When do the charges 1 and −1 bind the state (0,2,1)?

An electron in ℝ³ has H = −½Δ − 1/r_A + 1/r_B in atomic units, with A and B fixed R apart. In ξ = (r_A+r_B)/R and η = (r_B−r_A)/R, that state has axial angular momentum m = 1, no node in ξ and 2 nodes in η. We enclose the critical distance R* beyond which its energy E is negative.

Bounds are rounded outwards (lower ones down, upper ones up). Gaps and percentages come from the printed bounds, and the last table's shares are rounded down.

Far apart it is A's n = 4 parabolic state with n₁ = 0 and n₂ = 2, and E ≈ −1/32 + 1/R + 12/R², whose first two terms cancel at R = 32. By scaling, a level once bound stays so as R grows. At zero energy, 2r_Ar_B·H splits into X = −∂(ξ²−1)∂ + 1/(ξ²−1) and Y = −∂(1−η²)∂ + 1/(1−η²) − 2Rη. X is the hyperbolic plane's Laplacian, with the spectrum [¼, ∞). So there are infinitely many levels with 2 η nodes if Y's third eigenvalue β is under −¼, and none otherwise.
On series Σ (2l+1)uₗPₗ⁽¹⁾(η) of associated Legendre functions, Y has the form Σ C(l+1,2)[(2l+1)(l²+l−2R)uₗ² + 2R(l+2)(uₗ−uₗ₊₁)²], C being a binomial. Dropping squares lowers every eigenvalue, setting coefficients to zero raises it, and the negative pivots of Gaussian elimination count a form's negative eigenvalues. Forms are shown rounded, but their pivots come from the exact ones.

Take R = 31, and drop the squares that reach l ≥ 11. Y + 0.25 leaves a tail ≥ 70.2 and this matrix:
l | diagonal | to l+1 | pivot
1 | 6.75 | −186 | 6.75
2 | 93.75 | −744 | −5032
3 | 514.5 | −1860 | 625
4 | 1823 | −3720 | −3717
5 | 4991 | −6510 | 8714
6 | 11534 | −10416 | 6671
7 | 23625 | −15624 | 7361
8 | 44217 | −22320 | 11055
9 | 77164 | −30690 | 32102
10 | 86419 | – | 57078
With 2 negative pivots, β ≥ −0.25, so R* ≥ 31.

Take R = 32, and zero the coefficients with l ≥ 11. Y + 0.25 leaves this matrix:
l | diagonal | to l+1 | pivot
1 | 6.75 | −192 | 6.75
2 | 93.75 | −768 | −5368
3 | 514.5 | −1920 | 624
4 | 1823 | −3840 | −4082
5 | 4991 | −6720 | 8604
6 | 11534 | −10752 | 6286
7 | 23625 | −16128 | 5233
8 | 44217 | −23040 | −5487
9 | 77164 | −31680 | 173909
10 | 127339 | – | 121568
With 3 negative pivots, β < −0.25, so R* < 32.

With R tuned, longer cuts close in on R*:
Legendre terms | R* ≥ | R* < | gap/R* | time
4 | 15.1 | none | – | 3 ms
6 | 25.5 | 45.6 | 64% | 3 ms
8 | 29.6 | 31.8 | 7.0% | 4 ms
10 | 31.277 | 31.306 | 0.093% | 4 ms
12 | 31.301639 | 31.301707 | 0.00022% | 4 ms
14 | 31.3016978 | 31.3016979 | 3.2×10⁻⁷% | 5 ms
The estimate 32 was 2.2% too large. Only the dipole moment matters, so for any pair ±q its critical value is between 79.56 and 79.57 debye, at 2.541746 debye to the atomic unit.

Past 31.3, separation at E < 0 encloses the energy:
R | E | share of −1/32, at least | large-R series
34 | [−0.000224, −0.000223] | 0.71% | 0.00854
41 | [−0.00322, −0.00321] | 10% | 0.000279
50 | [−0.00774, −0.00773] | 24% | −0.00645
63 | [−0.0128, −0.0127] | 40% | −0.0124
94 | [−0.0193, −0.0192] | 61% | −0.0193
160 | [−0.0246, −0.0245] | 78% | −0.0245